Ground-state bootstrap of a soft mode with two components

On the whole of ℝ², with ħ = 1, H = ½(p_x² + p_y²) + V and
  V = (x² + y²) − 0.25(x² + y²)² + 0.5x²y² + 0.5(x² + y²)³ − 3xy.
Bound the ground energy E₀ on both sides.

Bounds, including derived ones, are rounded outwards (lower ones down, upper ones up). Widths and growth factors come from the printed numbers, and keep two significant digits.

Expanded, V = 0.5x⁶ + 1.5x⁴y² + 1.5x²y⁴ + 0.5y⁶ − 0.25x⁴ − 0.25y⁴ + x² − 3xy + y². The ground state is invariant under (x, y) → (−x, −y) and (x, y) → (y, x). The partial derivatives of V are
  V_x = 3x⁵ + 6x³y² + 3xy⁴ − x³ + 2x − 3y
  V_y = 3x⁴y + 6x²y³ + 3y⁵ − y³ − 3x + 2y
Stationarity, ⟨[H, O]⟩ = 0, gives
  O = xp_x: ⟨p_x²⟩ = 3⟨x⁶⟩ + 6⟨x⁴y²⟩ + 3⟨x²y⁴⟩ − ⟨x⁴⟩ + 2⟨x²⟩ − 3⟨xy⟩
So E₀ = ⟨ε⟩, with ε = 2x⁶ + 6x⁴y² + 6x²y⁴ + 2y⁶ − 0.75x⁴ − 0.75y⁴ + 2x² − 6xy + 2y².

Every state has ⟨O†O⟩ ≥ 0, and the ground state also has ⟨O†[H, O]⟩ ≥ 0, as O cannot lower its energy. For O = ∂_x + W, with a polynomial W, these are ⟨P⟩ ≥ 0 and ⟨N⟩ ≥ 0, where
  P = xV_x + W² − W_x, N = ½V_xx − 2WV_x + 0.5|∇W|², and likewise in the other variables.

From below:
  O = ∂_x + 1.56x − 0.89y + 0.455x³ + 0.175x²y + 0.516xy² + 0.308y³: P₁ = 3.207025x⁶ + 0.15925x⁵y + 6.500185x⁴y² + 0.46088x³y³ + 3.374056x²y⁴ + 0.317856xy⁵ + 0.094864y⁶ + 0.4196x⁴ − 0.2639x³y + 1.29842x²y² + 0.04248xy³ − 0.54824y⁴ + 3.0686x² − 6.1268xy + 0.2761y² − 1.56
  O = ∂_y − 0.89x + 1.56y + 0.308x³ + 0.516x²y + 0.175xy² + 0.455y³: P₂ = 0.094864x⁶ + 0.317856x⁵y + 3.374056x⁴y² + 0.46088x³y³ + 6.500185x²y⁴ + 0.15925xy⁵ + 3.207025y⁶ − 0.54824x⁴ + 0.04248x³y + 1.29842x²y² − 0.2639xy³ + 0.4196y⁴ + 0.2761x² − 6.1268xy + 3.0686y² − 1.56
  ε − 0.5P₁ − 0.5P₂ = 0.3490555x⁶ − 0.238553x⁵y + 1.0628795x⁴y² − 0.46088x³y³ + 1.0628795x²y⁴ − 0.238553xy⁵ + 0.3490555y⁶ − 0.68568x⁴ + 0.11071x³y − 1.29842x²y² + 0.11071xy³ − 0.68568y⁴ + 0.32765x² + 0.1268xy + 0.32765y² + 1.56
This equals 1.547 + Σ vᵀGv, where the positive pivots of G's Gaussian elimination show that it is a sum of squares:
  v = (y², x², 1), G = [0.01232, 0.01079, −0.011675; 0.01079, 0.01232, −0.011675; −0.011675, −0.011675, 0.013], pivots ≈ 0.012, 0.0029, 0.0012
  v = (y³, xy², x²y, x³, y, x), G = [0.3490555, −0.1192765, 0.328, 0.058, −0.349, −0.06; −0.1192765, 0.4068795, −0.28844, 0.328, 0.115355, −0.33; 0.328, −0.28844, 0.4068795, −0.1192765, −0.33, 0.116; 0.058, 0.328, −0.1192765, 0.3490555, −0.060645, −0.349; −0.349, 0.115355, −0.33, −0.060645, 0.351, 0.0634; −0.06, −0.33, 0.116, −0.349, 0.0634, 0.351], pivots ≈ 0.35, 0.37, 0.014, 0.0062, 8.0×10⁻⁴, 9.9×10⁻⁴
Hence E₀ ≥ 1.547.

From above:
  O = ∂_x + 3.4x − 0.2y: N₃ = −20.4x⁶ + 1.2x⁵y − 40.8x⁴y² + 2.4x³y³ − 20.4x²y⁴ + 1.2xy⁵ + 14.3x⁴ − 0.4x³y + 9x²y² + 1.5y⁴ − 15.1x² + 21.2xy − 1.2y² + 6.8
  O = ∂_y − 0.2x + 3.4y: N₄ = 1.2x⁵y − 20.4x⁴y² + 2.4x³y³ − 40.8x²y⁴ + 1.2xy⁵ − 20.4y⁶ + 1.5x⁴ + 9x²y² − 0.4xy³ + 14.3y⁴ − 1.2x² + 21.2xy − 15.1y² + 6.8
  −ε − 0.14N₃ − 0.14N₄ = 0.856x⁶ − 0.336x⁵y + 2.568x⁴y² − 0.672x³y³ + 2.568x²y⁴ − 0.336xy⁵ + 0.856y⁶ − 1.462x⁴ + 0.056x³y − 2.52x²y² + 0.056xy³ − 1.462y⁴ + 0.282x² + 0.064xy + 0.282y² − 1.904
This equals −2.3 + Σ vᵀGv:
  v = (y², x², 1), G = [0.296, 0.292, −0.3325; 0.292, 0.296, −0.3325; −0.3325, −0.3325, 0.396], pivots ≈ 0.30, 0.0079, 0.020
  v = (y³, xy², x²y, x³, y, x), G = [0.856, −0.168, 0.756, 0.083, −0.879, −0.06; −0.168, 1.056, −0.419, 0.756, 0.088, −0.776; 0.756, −0.419, 1.056, −0.168, −0.776, 0.088; 0.083, 0.756, −0.168, 0.856, −0.06, −0.879; −0.879, 0.088, −0.776, −0.06, 0.947, 0.032; −0.06, −0.776, 0.088, −0.879, 0.032, 0.947], pivots ≈ 0.86, 1.0, 0.32, 0.26, 0.0072, 0.0045
Hence E₀ ≤ 2.3.

Give weight 1 to x and y and weight 3 to each momentum. Both conditions, for all O up to a total weight, and stationarity, for products of two such O, form a semidefinite program in the moments. Its least and greatest ⟨H⟩ bound E₀, and its duals are checked exactly. The width between the bounds is relative to the zero-point energy, E₀ − min V ≈ 1.86.

constraints | free moments | lower | upper | width | seconds
⟨V⟩ with position moments only | 9 | −0.2408 | none | — | 0.02
weight 3, without ⟨O†[H, O]⟩ ≥ 0 | 9 | 1.555 | none | — | 0.03
weight 3 (12 operators) | 12 | 1.555 | 2.01 | 0.24 | 0.06
weight 4 (21 operators) | 21 | 1.595 | 1.636 | 0.022 | 0.09
weight 5 (33 operators) | 31 | 1.61624 | 1.6191 | 0.0015 | 0.2
weight 6 (51 operators) | 42 | 1.617079 | 1.617151 | 3.9×10⁻⁵ | 0.4
weight 7 (75 operators) | 57 | 1.61710660 | 1.61710671 | 5.9×10⁻⁸ | 1

Trial states give E₀ ≤ 1.74 (Hartree product) and E₀ ≤ 1.61710665 (44 oscillator states a variable). The bootstrap's upper bound passes the first at weight 4.

With constraints left out at weight 5, each bound's distance from the opposite end of the best interval, [1.61710660, 1.61710665], grows by the factor in brackets:

restriction | lower | upper
momenta appear in no product | 1.6110 (×7.0) | 1.99 (×190)
no O above weight 3 mixes variables | 1.601 (×19) | 1.79 (×87)
⟨O†O⟩ only without momenta | 1.06 (×640) | 1.75 (×67)
⟨O†[H, O]⟩ ≥ 0 only to weight 4, stationarity kept | 1.61624 (×1.0) | 1.632 (×7.5)
⟨O†O⟩ only to weight 4 | 1.602 (×17) | 1.631 (×7.0)

The same constraints bound other means. The further columns are uncertified.

mean of | certified at weight 5 | a loose optimum at weight 3, without ⟨O†[H, O]⟩ ≥ 0 | Hartree product state
x² | [0.2599, 0.2612] | 0.2595 | 0.23
xy | [0.0733, 0.0748] | 0.067 | 0 within 10⁻⁴
x⁴ | [0.1805, 0.1822] | 0.2030 | 0.15
p_x² | [1.0854, 1.0876] | 1.03 | 1.08

The loose optimum has ⟨x⁴⟩/⟨x²⟩² = 3.01, while the true ratio is in [2.645, 2.698]. The covariance of x and y is in [0.0733, 0.0748], so they are correlated. The harmonic approximation min V + ½Σω, with min V ≈ −0.241 and ω ≈ 2.16, 2.31, gives 1.994, which is provably too high.